Temple's bound for H₅⁴⁺ as a piece of the body-centred cubic lattice

Nuclei 1–5, each of charge 1, are fixed at (0,3,1), (1,0,0), (1,2,0), (2,1,1) and (3,2,2), in units of 3/√3. An electron in ℝ³, at distances r₁, …, r₅ from them, has H = −½Δ − 1/r₁ − … − 1/r₅ in atomic units. We enclose its ground energy E from a trial function's mean ⟨H⟩ and variance σ².

Bounds are rounded outwards (lower ones down, upper ones up), and gaps come from the printed numbers. Each basis's ⟨H⟩ and Eckart's numerator are rounded up, and ρ and Eckart's denominator down.

The point group is C₁, and no two sites are equivalent. The distances, which the sums use unrounded, are
site | to 1 | to 2 | to 3 | to 4 | to 5 | others' charge/distance, summed | ⟨H⟩ in its 1s orbital
1 | 0 | 5.74 | 3 | 4.90 | 5.74 | 0.886 | −1.38
2 | 5.74 | 0 | 3.46 | 3 | 6 | 0.963 | −1.46
3 | 3 | 3.46 | 0 | 3 | 4.90 | 1.16 | −1.65
4 | 4.90 | 3 | 3 | 0 | 3 | 1.20 | −1.69
5 | 5.74 | 6 | 4.90 | 3 | 0 | 0.878 | −1.37

If ρ is at most the next level, then ⟨(H−E)(H−ρ)⟩ ≥ 0, so E ≥ ⟨H⟩ − σ²/(ρ − ⟨H⟩) once ⟨H⟩ < ρ. Birman–Schwinger with N Sturmian shells on each of the 5 sites and a bounded tail certifies these floors under the first three levels:
N | lowest | second | third | time
2 | −2.75 | −2.74 | −2.73 | 20 ms
4 | −1.91 | −1.76 | −1.72 | 50 ms
6 | −1.82 | −1.62 | −1.52 | 0.2 s
8 | −1.81 | −1.59 | −1.48 | 1.3 s
9 | −1.800 | −1.582 | −1.473 | 2.7 s
So take ρ = −1.59.

As a first trial function u, add up
e^(−0.8r₁²);
3e^(−0.8r₂²);
2e^(−0.1r₃²) + 8e^(−0.8r₃²);
2e^(−0.1r₄²) + 10e^(−0.8r₄²);
2e^(−0.8r₅²).
With T = −½Δ and V = T − H, normalized u has ⟨T⟩ = 0.387, ⟨V⟩ = 2.096, ‖Tu‖² = 0.588, 2⟨Tu,Vu⟩ = 2.450 and ⟨V²⟩ = 5.157. So ⟨H⟩ is in [−1.709, −1.708] and σ² = ‖Hu‖² − ⟨H⟩² ≈ 0.588 − 2.450 + 5.157 − 2.920, from unrounded integrals, is at most 0.375, which gives E ≥ −1.709 − 0.375/0.118 ≥ −4.89.

Now give each site Gaussians with exponents 0.02×2.5ʲ, j = 0–31 for s, 1–10 for p, 1–6 for d and 2–4 for f; the interval integrals take 7.9 s. Temple uses the Ritz vector, and Lehmann's bound is Temple's maximized over the basis, which grows in j or in angular momentum, whichever gives the smaller σ². The split is the percentage of σ² within 0.12 of a site, from 0.12 to 1.2, and beyond 1.2 (uncertified).
basis | size | ⟨H⟩ | σ² ≤ | split | Temple | Lehmann | its gap/(−E)
s, j≤3 | 20 | −1.717 | 0.291 | 33/53/14 | −4.01 | −3.85 | 119%
s, j≤6 | 35 | −1.768 | 0.222 | 77/16/7 | −3.02 | −2.82 | 59%
s, j≤10 | 55 | −1.770 | 0.0648 | 63/13/24 | −2.13 | −2.11 | 19%
s, j≤15 | 80 | −1.770 | 0.0282 | 16/29/55 | −1.93 | −1.92 | 8.4%
sp, j≤15 | 230 | −1.7913 | 0.00601 | 66/9/25 | −1.822 | −1.821 | 1.7%
sp, j≤20 | 255 | −1.7913 | 0.00248 | 18/21/61 | −1.804 | −1.803 | 0.65%
spd, j≤20 | 405 | −1.79211 | 0.000590 | 69/10/21 | −1.7951 | −1.7949 | 0.16%
spd, j≤25 | 430 | −1.792110 | 0.000230 | 20/25/55 | −1.79325 | −1.79307 | 0.054%
spdf, j≤25 | 535 | −1.792143 | 7.54×10⁻⁵ | 60/17/23 | −1.79252 | −1.79245 | 0.017%
spdf, j≤31 | 565 | −1.792143 | 3.68×10⁻⁵ | 17/35/48 | −1.79233 | −1.79227 | 0.0071%
In the last row Temple's bound is 3.68×10⁻⁵/0.202 ≈ 0.00018 under ⟨H⟩, and beats the Sturmian floor −1.800.

Raising the top exponent from 4.9 to 191 divides σ² by 3.4 and lifts Temple's bound by 0.89, while the unrounded ⟨H⟩ moves by 0.002. A missing cusp costs variance in proportion to (charge × ψ)² at the site. The best ψ has |ψ| = 0.064 at {1}, |ψ| = 0.14 at {2}, |ψ| = 0.33 at {3}, |ψ| = 0.41 at {4} and |ψ| = 0.069 at {5}, which, counting every site, predicts shares of 1%, 6%, 36%, 55% and 2%; within 0.12 of the sites, the row s, j≤6 has 1%, 6%, 34%, 57% and 2% (rounded to total 100%).

Leaving out some of the 565 functions moves the two unrounded bounds as follows:
left out | ⟨H⟩ rises by | Lehmann falls by
j>10 | 7.5×10⁻⁶ | 0.17
exponents up to 0.05 | 2.7×10⁻⁷ | 3.9×10⁻⁶
p | 0.0020 | 0.025
d | 0.00055 | 0.0064
f | 3.3×10⁻⁵ | 0.00062
those on {1} | 0.00089 | 0.0019
those on {2} | 0.0039 | 0.014
those on {3} | 0.021 | 0.019
those on {4} | 0.033 | 0.037
those on {5} | 0.00098 | 0.0030

The second level's floor from N = 2, −2.74, is under E itself and can't serve as ρ. With ρ = −1.76 from N = 4, Temple's last gap would be 0.0011 in place of 0.00018. Lehmann's method with two levels under ρ = −1.48 gives E ≥ −1.79223. Its floor for the second level, with the second Ritz value, puts that level in [−1.56911, −1.56890], which is [0.22303, 0.22333] above E. By Eckart's inequality, at most (⟨H⟩ − E)/(ρ − E) ≤ 8.7×10⁻⁵/0.202 ≤ 0.00044 of the last Ritz vector's squared norm lies outside the true state. Altogether −1.79223 ≤ E ≤ −1.792143.